Bottom of the lowest band, from local energies, in a rhombohedral lattice with space group R32

A particle in the infinite continuum has H = −∇² + V, where

V = 0.2 C₁ + 0.1 C₂
C₁ = cos(x + z) + cos(y − z) + cos(x − y − z)
C₂ = sin(2x − y) − sin(x − 2y) − sin(x + y)

The coordinates are the phases bᵢ·r of the conventional cell's reciprocal basis, so ∇² = ∂x² + ∂x∂y + ∂y² + 0.75∂z², with energies in units of ħ²b₁²/2m. Reciprocal vectors G = (h, j, l) have integer entries with j + l − h divisible by 3, and |G|² = h² + hj + j² + 0.75l². Bound the least energy E₀, which is measured from V's mean.

Bounds are rounded outwards (lower ones down, upper ones up). Percentages come from the printed numbers.

Term by term V ≥ −(0.2×3 + 0.1×3) = −0.9, and subdividing the cell proves V ≥ v = −0.601. To improve on E₀ ≥ −0.601, write H = (∇ + ∇S)†·(∇ + ∇S) + ε, with S real and periodic. Here ε = V + ∇²S − |∇S|² is the local energy of exp(−S). The first term is nonnegative and annihilates exp(−S), so min ε ≤ E₀ ≤ max ε (Barta).

Build S from C₁ and C₂. Each symmetrized wave C below has −∇²C = tC, so its coefficient in ∇Cᵢ·∇Cⱼ is that in CᵢCⱼ times (tᵢ + tⱼ − t)/2.

wave | t | size at most
C₁ | 1.75 | 3
C₂ | 3 | 3
C₃ = cos(2x − y) + cos(x − 2y) + cos(x + y) | 3 | 3
C₄ = cos(x − 2z) + cos(y + 2z) + cos(x − y + 2z) | 4 | 3
C₅ = cos(2x + 2z) + cos(2y − 2z) + cos(2x − 2y − 2z) | 7 | 3
C₆ = sin(3x − 2y − z) + sin(3x − y + z) − sin(2x − 3y − z) − sin(2x + y + z) − sin(x − 3y + z) − sin(x + 2y − z) | 7.75 | 6
C₇ = cos 3x + cos 3y + cos(3x − 3y) | 9 | 3
C₈ = cos(4x − 2y) + cos(2x − 4y) + cos(2x + 2y) | 12 | 3

C₁² = 3/2 + C₃ + C₄ + (1/2) C₅, so |∇C₁|² = 21/8 + (1/4) C₃ − (1/4) C₄ − (7/8) C₅
C₁C₂ = (1/2) C₆, so ∇C₁·∇C₂ = −(3/4) C₆
C₂² = 3/2 − C₃ + C₇ − (1/2) C₈, so |∇C₂|² = 9/2 − (3/2) C₃ − (3/2) C₇ + (3/2) C₈

For S = s₁C₁ + s₂C₂, ε has mean −2.625 s₁² − 4.5 s₂², and its terms include C₁ times 0.2 − 1.75 s₁ and C₂ times 0.1 − 3 s₂.

The coefficients 4/35 and 1/30 would make ∇²S cancel V. Tuned for a term-by-term estimate, S = 0.11 C₁ + 0.033 C₂ gives
ε = −0.036663 + 0.0075 C₁ + 0.001 C₂ − 0.0013915 C₃ + 0.003025 C₄ + 0.0105875 C₅ + 0.005445 C₆ + 0.0016335 C₇ − 0.0016335 C₈.
The waves add up to at most 0.11299 in size, so E₀ ≥ −0.1497.

At (0, 0, π/2), ε ≈ −0.0817, and subdivision proves −0.0833 ≤ ε ≤ 0.023 everywhere.

Since min ε is concave in S, it can be maximized numerically, and then proved by subdivision. The listed waves join S in order of their terms' sizes in the last ε above. The shortfall is measured from the upper end of −0.038908 ≤ E₀ ≤ −0.038907, which Ritz's method and a Schur complement give in 627 fully symmetric functions (the ground state is positive, so it has that symmetry).

waves in S | rounded coefficients of C₁, C₂ | E₀ ≥ | relative shortfall | time
C₁ and C₂ | 0.11, 0.031 | −0.0821 | 111% | 58 ms
+ C₅, C₆ | 0.11, 0.032 | −0.0503 | 29% | 0.2 s
+ C₃, C₄, C₇, C₈ | 0.11, 0.033 | −0.0414 | 6.4% | 1.1 s
+ 8 more from the previous row's ε | 0.11, 0.033 | −0.03953 | 1.6% | 1.0 s
+ 16 more from the previous row's ε | 0.11, 0.033 | −0.03921 | 0.78% | 1.3 s

Add one wave to C₁ and C₂ and optimize again. C₃ with a rounded coefficient of −0.00097 gives E₀ ≥ −0.0735 (removing 20% of the shortfall), C₄ with 0.00073 gives −0.0735 (20%), C₅ with 0.0014 gives −0.0555 (62%), C₇ with −0.00031 gives −0.0737 (19%) and C₈ with −0.00039 gives −0.0689 (31%). C₆ removes little or nothing.

Second-order perturbation theory gives −0.2²×(3/2)/1.75 − 0.1²×(3/2)/3 ≈ −0.039286, which is provably too low, by about 0.97% of |E₀|.